Covering a molecule with small reduced density matrices: one C=C bond and one N–N π bond of the molecule C=C1N=NC1S with its H7–C1–C2–N3 dihedral at 88°

The molecule C₃H₄N₂S (SMILES C=C1N=NC1S, with its heavy atoms numbered from the left), turned about its C1–C2 bond so that the dihedral H7–C1–C2–N3 is 88° (from 6°). Bond lengths in Å: C1–C2 1.32; N3–N4 1.26. We keep 6 electrons in 6 localized RHF/6-31G orbitals, and freeze the other 46. Filled in the mean field: 1 = σ(C1–C2), 2 = π(N3–N4), 3 = π(C1–C2). Empty: 4 = π*(N3–N4), 5 = π*(C1–C2), 6 = σ*(C1–C2).

H = Σ h_pq E_pq + ½ Σ (pq|rs)(E_pq E_rs − δ_qr E_ps), where E_pq = a_p†a_q + b_p†b_q, and a and b annihilate up and down electrons. Our bounds are for this finite model, defined by these rounded integrals, with h_pq = h_qp, (pq|rs) = (qp|rs) = (rs|pq) and all others zero. Repulsion integrals under 8 were replaced by their mean field. All energies are in millihartree.
h11 = −3147, h22 = −1991, h33 = −2221, h44 = −1649, h55 = −2089, h66 = −1795, h12 = 3, h14 = 8, h16 = 65, h23 = −117, h24 = −108, h25 = 106, h34 = 72, h35 = 121, h45 = 34, h46 = 21, h56 = 9
(11|11) = 764, (11|22) = 243, (11|33) = 499, (11|44) = 247, (11|55) = 525, (11|66) = 690, (22|22) = 489, (22|33) = 240, (22|44) = 506, (22|55) = 272, (22|66) = 244, (33|33) = 432, (33|44) = 245, (33|55) = 446, (33|66) = 488, (44|44) = 546, (44|55) = 274, (44|66) = 249, (55|55) = 498, (55|66) = 527, (66|66) = 678
(13|13) = 56, (15|15) = 33, (16|16) = 145, (23|23) = 13, (24|24) = 160, (25|25) = 22, (34|34) = 25, (35|35) = 124, (36|36) = 27, (45|45) = 19, (56|56) = 41
(11|14) = −8, (11|16) = −15, (11|23) = 22, (11|24) = 31, (11|25) = −50, (11|34) = −60, (11|35) = −14, (22|16) = −34, (22|25) = 48, (22|34) = 56, (22|35) = −53, (22|45) = 30, (33|16) = 9, (33|23) = 13, (33|24) = 23, (33|25) = −37, (33|34) = −44, (33|35) = 12, (33|45) = −9, (44|16) = −28, (44|25) = 54, (44|34) = 62, (44|35) = −44, (44|45) = 29, (55|16) = −28, (55|23) = 25, (55|24) = 35, (55|25) = −42, (55|34) = −41, (55|35) = −33, (66|23) = 19, (66|24) = 29, (66|25) = −50, (66|34) = −58
(13|14) = −12, (13|56) = 43, (14|56) = −9, (15|36) = 27, (15|56) = −10, (16|23) = −17, (16|34) = −14, (16|35) = 102, (16|45) = −25, (23|24) = 34, (23|35) = −21, (23|45) = 11, (24|34) = −16, (24|45) = 37, (25|34) = 18, (34|35) = −20, (35|45) = −29

We want to raise a lower bound on the energy E of the lowest singlet by treating small clusters of orbitals exactly. Which clusters should they be, and how much does it matter that they agree where they overlap? The variational 2-RDM (two-electron reduced density matrix) lower bound, or bootstrap, is a semidefinite program. Its unknowns are the one- and two-body moments (expectation values), and it minimizes ⟨H⟩ under conditions that the true state meets. The moments that it finds, the minimizer, need not be those of any state. They can be taken real, and averaged over spin rotations. We start with the sum rules ⟨N⟩ = 6, ⟨E_pq N⟩ = 6⟨E_pq⟩ and ⟨S²⟩ = 0, and with ⟨O†O⟩ ≥ 0 for every O that removes two electrons (the P condition), adds two (Q) or moves one (G). At each step we try several further conditions, and keep the cheapest that gains at least half as much as the best.

For orbital 1, say, α1 = a1†a1, β1 = b1†b1, α1′ = 1 − α1, n1 = E11, m1 = 2 − n1, S1 is its spin, and z1, s1 and d1 project on zero, single and double occupation. A configuration lists the number of electrons in each orbital. The upper bound comes from a trial state, here the lowest singlet eigenvector, at −9334.905. Its main configurations, with their weights rounded down, are 222000 88.4%, 202200 3.9%, 220020 3.7%, 211110 1.0%, 220110 0.78%, 121011 0.66%. Numbers are computed in floating point unless they are called proved. Proved bounds are rounded outwards. Unproved energies and gains can be off by 1 in their last digit, as we round them so that they add up. Working uses the printed numbers, an expectation value given without working uses the unrounded moments, and a 0 may be a small number rounded.

Step 1. P, Q and G give −9341.341, which leaves a gap of 6.436. We show a few of the moments, rounded, in units of 10⁻⁴. We mostly pick ones that differ a lot from the trial state's, or that a test below depends on.
moment | meaning | trial state | minimizer
d6 | σ*(C1–C2) doubly occupied | 29 | 43
m1m2 | holes in σ(C1–C2) times holes in π(N3–N4) | 13 | 165
m1n6 | holes in σ(C1–C2) times electrons in σ*(C1–C2) | 181 | 236
m2n6 | holes in π(N3–N4) times electrons in σ*(C1–C2) | 13 | 155
m3n6 | holes in π(C1–C2) times electrons in σ*(C1–C2) | 90 | 156
S5·S6 | spin correlation of π*(C1–C2) and σ*(C1–C2) | −35 | −60
E51E63 | electrons from σ(C1–C2) to π*(C1–C2) and from π(C1–C2) to σ*(C1–C2) | −27 | −329
Against the trial state, the minimizer changes the terms of H that move no electrons by +9.67. Among the others, it saves most on moving two electrons from σ(C1–C2) and π(C1–C2) to π*(C1–C2) and σ*(C1–C2) (−3.93), then two electrons from π(N3–N4) and π(C1–C2) to π*(N3–N4) and π*(C1–C2) (−1.87), then a pair from π(N3–N4) to π*(N3–N4) (−1.62).
With K = n4 + n5 + n6 electrons excited, ⟨K(K − 1)⟩/⟨K⟩ would be 1 for double excitations alone. It is 1.08 in the trial state and 1.38 in the minimizer, whose excitations come in larger bunches.

Erdahl's T1 condition is ⟨O†O + OO†⟩ ≥ 0 for any sum O of products of three annihilators. The three-body terms cancel. T2 is like T1, but for products of a creator followed by two annihilators. The negative eigenvalues of the whole T1 matrix, over spin orbitals, add up to −1426 in those units, with most weight on products of the orbitals 245 (13%), 234 (10%), 136 (7%) and 345 (5%). Those of T2 add up to −7120, led by 3†24 (4%), 2†24 (3%), 4†24 (3%) and 5†24 (3%).

To find the numbered tests, we scan thousands of simple inequalities at the minimizer, and pick a few that it breaks, favouring short ones with a large estimated gain.

(1) W = 3 S5·S6 + 2 S1·S6 vanishes unless σ*(C1–C2) has an unpaired electron. If only orbital 5 has one too, W ≥ −9/4, and if only 1 has, W ≥ −3/2. If both have, W is 5/4 in the quartet and −5/4 ± ½√7 in the doublets. So, rounding down, W ≥ −(21/8) s6.
⟨(21/8) s6 + 3 S5·S6 + 2 S1·S6⟩ = (21/8)(62) + 3(−60) + 2(−35) ≈ −87, which is impossible. The trial state gives 12.3.

(2) An odd number of electrons in σ(C1–C2), π(C1–C2) and σ*(C1–C2) leaves a net spin. With Y = m1 + m3 − n6 − 1 and T = S1 + S3 + S6, Y + 2Tz is odd, so its square is at least 1, and averaging over rotations gives 3Y² + 4T² ≥ 3.
⟨Y²⟩ = ⟨1 − m1 − m3 + 3 n6 + 2 z1 + 2 z3 + 2 d6 + 2 m1m3 − 2 m1n6 − 2 m3n6⟩ = 10000 − 150 − 1357 + 3(149) + 2(44) + 2(538) + 2(43) + 2(142) − 2(236) − 2(156) = 9690
⟨T²⟩ = ⟨¾ s1 + ¾ s3 + ¾ s6 + 2 S1·S3 + 2 S1·S6 + 2 S3·S6⟩ = ¾(62) + ¾(281) + ¾(62) + 2(−62) + 2(−35) + 2(26) ≈ 162
⟨3Y² + 4T² − 3⟩ = 3(9690) + 4(162) − 30000 = −282, which is impossible. The trial state gives 4.3.

We can ask that a few orbitals have a positive reduced density matrix, with only the electron numbers and spins that the other orbitals can complete. Its higher moments are new unknowns, shared with any other condition on those orbitals.
A condition's cost is its number of Lagrange multipliers: one for an equation or inequality, and r(r + 1)/2 for each spin block with r rows, which makes 2034 for P, Q and G. Its least eigenvalue is that of its matrix at the current minimizer, in the moments' units, with a row for each distinct product of operators. Its gain is the rise in the bound when we add it and solve again. A density matrix has a row for each allowed state. Higher moments are chosen to make the least eigenvalue as large as possible, even where kept conditions share them.
We rank the small sets of orbitals by an estimate of their gain, and try the leading ones and a few others. Once we have kept two sets of four orbitals, we rank only sets of three, and try a set of four only if a test points to it or it was a runner-up in the last step.
condition | cost | least eigenvalue | gain
density matrix of {1,3,6} | 105 | −1.5 | 1.742
density matrix of {1,5,6} | 105 | −1.5 | 1.995
density matrix of {2,4,6} | 105 | −0.90 | 0.024
density matrix of {3,4,5} | 105 | −2.0 | 0.623
density matrix of {1,3,5,6} | 860 | −0.76 | 2.862
density matrix of {2,3,4,5} | 860 | −2.2 | 3.409
We keep the density matrix of {1,5,6}, and the gap falls to 4.441.

T2′ extends T2 by letting each of its two squares add its own single annihilators, on any of the same orbitals, to O. Braces limit O to some orbitals. Doublet or quartet limits O to that spin. Occupation probabilities are only the diagonal of a density matrix: each pattern of up and down electrons on the orbitals gets a nonnegative probability. Three-positivity is ⟨O†O⟩ ≥ 0 for every O with terms of degree one and three, with the three-body moments as new unknowns.
How much of that density matrix was needed? Each of these follows from it, and is tried in its place.
condition | cost | least eigenvalue | gain | part of its gain
occupation probabilities of {1,5,6} | 36 | −0.59 | 0.477 | 24%
T1 on {1,5,6} | 37 | −10 | 0.535 | 27%
quartet T2 on {1,5,6} | 45 | −19 | 0.875 | 44%
density matrices of {1,5}, {1,6} and {5,6} | 45 | −4.3 | 0.134 | 7%
T2′ on {1,5,6} | 606 | −21 | 1.667 | 84%
T1 on {1,5,6} plus T2′ on {1,5,6} | 643 | – | 1.770 | 89%
three-positivity on {1,5,6} | 1094 | −13 | 1.985 | 99%

Step 2.
moment | meaning | trial state | minimizer
z2 | π(N3–N4) empty | 422 | 461
m1m2 | holes in σ(C1–C2) times holes in π(N3–N4) | 13 | 211
m1n4 | holes in σ(C1–C2) times electrons in π*(N3–N4) | 15 | 202
E53² | a pair from π(C1–C2) to π*(C1–C2) | −3830 | −4017
E23E54 | electrons from π(C1–C2) to π(N3–N4) and from π*(N3–N4) to π*(C1–C2) | −787 | −859
⟨K(K − 1)⟩/⟨K⟩ is 1.44, against 1.08 in the trial state.

(3) This tests the amplitude for moving two electrons from π(C1–C2) and π*(N3–N4) to π(N3–N4) and π*(C1–C2) with the T2 operators u = b2†a2a4 and v = b3†a2a5, writing (u,v) for ⟨u†v + vu†⟩.
(u,u) = ⟨α2β2′α4 + α2′β2α4′⟩ = ⟨½ m2 − z2 + ⅔ S2·S4⟩ = ½(1036) − 461 + ⅔(18) = 69
(v,v) = ⟨α2β3′α5 + α2′β3α5′⟩ = ⟨½ m2 − ¼ m2m3 − ¼ m2n5 + ¼ m3n5 + ⅓ S2·S3 + ⅓ S2·S5 + ⅓ S3·S5⟩ = ½(1036) − ¼(427) − ¼(410) + ¼(2122) + ⅓(−51) + ⅓(−51) + ⅓(−16) ≈ 800
(u,v) = ⟨−a5†b2†b3a4⟩ = ⟨−⅓ E23E54 − ⅙ E53E24⟩ = −⅓(−859) − ⅙(−55) = 295.5
For O = 3u − v, (O,O) = 9(69) + 800 − 6(295.5) = −352, which is impossible. The trial state gives 78.

An independent density matrix keeps its higher moments to itself, which matters only if it has two or more orbitals in common with another.
condition | cost | least eigenvalue | gain if independent | gain
density matrix of {1,3,6} | 105 | −0.33 | 0.117 | 0.162
density matrix of {2,3,4} | 105 | −2.7 | – | 0.904
density matrix of {2,3,5} | 105 | −3.0 | – | 0.296
density matrix of {2,4,5} | 105 | −2.1 | – | 0.649
density matrix of {2,4,6} | 105 | −0.70 | – | 0.003
density matrix of {1,3,5,6} | 860 | −0.66 | 0.867 | 0.867
density matrix of {2,3,4,5} | 860 | −2.7 | – | 2.838
We keep the density matrix of {2,3,4,5}, and the gap falls to 1.603.

Step 3.
moment | meaning | trial state | minimizer
d6 | σ*(C1–C2) doubly occupied | 29 | 37
m1m2 | holes in σ(C1–C2) times holes in π(N3–N4) | 13 | 142
m2n6 | holes in π(N3–N4) times electrons in σ*(C1–C2) | 13 | 142
S3·S6 | spin correlation of π(C1–C2) and σ*(C1–C2) | 18 | 21
E61² | a pair from σ(C1–C2) to σ*(C1–C2) | −1036 | −1128

The negative eigenvalues of T1 add up to −703, led by 236 (10%), 145 (9%), 136 (7%) and 156 (7%). Those of T2 add up to −3083, led by 2†14 (3%), 4†26 (3%), 6†45 (3%) and 1†23 (3%).

(4) The spin of π(C1–C2) can couple to σ*(C1–C2) only while that holds one electron, and S3·S6 is −¾ in a singlet and ¼ in a triplet. So S3·S6 ≤ ¼ s6.
⟨¼ s6 − S3·S6⟩ = ¼(67) − 21 = −4.25, which is impossible. The trial state gives 0.4.

condition | cost | least eigenvalue | gain if independent | gain
density matrix of {3,6} | 15 | −2.3 | – | 0.027
density matrix of {1,2,5} | 105 | −0.05 | 0.001 | 0.001
density matrix of {1,3,6} | 105 | −0.61 | 0.039 | 0.060
density matrix of {3,4,6} | 105 | −0.81 | 0.063 | 0.064
density matrix of {3,5,6} | 105 | −0.72 | 0.038 | 0.041
density matrix of {1,3,5,6} | 860 | −0.47 | 0.738 | 0.933
density matrix of {1,4,5,6} | 860 | −0.51 | 0.307 | 0.318
We keep the density matrix of {1,3,5,6}, and the gap falls to 0.670.

Step 4. The unit is now 10⁻⁵.
moment | meaning | trial state | minimizer
d6 | σ*(C1–C2) doubly occupied | 289 | 304
m1m2 | holes in σ(C1–C2) times holes in π(N3–N4) | 126 | 1170
m2n6 | holes in π(N3–N4) times electrons in σ*(C1–C2) | 128 | 1169
E64 | an electron from π*(N3–N4) to σ*(C1–C2) | −143 | −773
E61E53 | electrons from σ(C1–C2) to σ*(C1–C2) and from π(C1–C2) to π*(C1–C2) | −13926 | −14266
Against the trial state, the minimizer changes the terms of H that move no electrons by +1.49. Among the others, it saves most on moving two electrons from σ(C1–C2) and π(C1–C2) to π*(C1–C2) and σ*(C1–C2) (−0.65), then a pair from σ(C1–C2) to σ*(C1–C2) (−0.30), then an electron from π*(N3–N4) to σ*(C1–C2) (−0.26).

(5) This tests the amplitude for moving an electron from π*(N3–N4) to σ*(C1–C2) with the T2 operators u = b6†a5a6, v = b1†a1a5 and w = b4†a5a6.
(u,u) = ⟨α5α6β6′ + α5′α6′β6⟩ = ⟨½ n6 − d6 + ⅔ S5·S6⟩ = 129
(v,v) = ⟨α1β1′α5 + α1′β1α5′⟩ = ⟨½ m1 − z1 + ⅔ S1·S5⟩ = 491
(w,w) = ⟨β4′α5α6 + β4α5′α6′⟩ = ⟨½ n4 − ¼ n4n5 − ¼ n4n6 + ¼ n5n6 + ⅓ S4·S5 + ⅓ S4·S6 + ⅓ S5·S6⟩ = 4507
(u,v) = ⟨a1†b6†b1a6⟩ = ⟨−⅔ S1·S6⟩ = 245
(u,w) = ⟨b6†b4 − b6†b4α5 − b6†b4α6⟩ = ⟨½ E64 − ½ E64n6 − ⅓ E64n5 − ⅙ E54E65⟩ = −336
(v,w) = ⟨a6†b1†b4a1⟩ = ⟨−⅙ E64m1 + ⅓ E61E14⟩ = −27
For O = 18u − 9v + w, (O,O) = 324(129) + 81(491) + 4507 − 324(245) + 36(−336) − 18(−27) = −4916, which is impossible. The trial state gives 5089.

condition | cost | least eigenvalue | gain if independent | gain
density matrix of {1,2,3} | 105 | 5.9 | 0.000 | 0.001
density matrix of {1,2,4} | 105 | 2.0 | 0.000 | 0.000
density matrix of {1,2,6} | 105 | 1.2 | 0.000 | 0.009
density matrix of {3,4,6} | 105 | −5.9 | 0.053 | 0.067
density matrix of {1,4,5,6} | 860 | −2.8 | 0.226 | 0.254
We keep the density matrix of {1,4,5,6}, and the gap falls to 0.416.

In one more step we solve with 4 conditions, but the one that we would keep narrows the gap by only 4%. We stop without it.

These four additions cost 2685. Leaving out each addition in turn would lose 0.000, 3.016, 0.869 and 0.254. So the density matrix of {1,5,6} could now be dropped. For comparison, P, Q and G would leave 2.492 with the density matrices of all triples at a cost of 2100, or 0.872 with all of T1 at a cost of 2695, or 0.075 with all of T2′ at a cost of 30201.

For the conditions that we kept, the Lagrange multipliers write H as a constant plus terms with nonnegative expectation values (a sum-of-squares certificate, too long to print). Rounding them and the trial state, checking in exact arithmetic and rounding the result outwards proves −9335.322 ≤ E ≤ −9334.904.
Evaluating the certificate in the trial state shows where the remaining gap is, rounded so as to add up: 0.009 in P, 0.042 in Q, 0.187 in G, 0.077 in the density matrix of {2,3,4,5}, 0.064 in the density matrix of {1,3,5,6} and 0.037 in the density matrix of {1,4,5,6}. The other condition has under 0.001.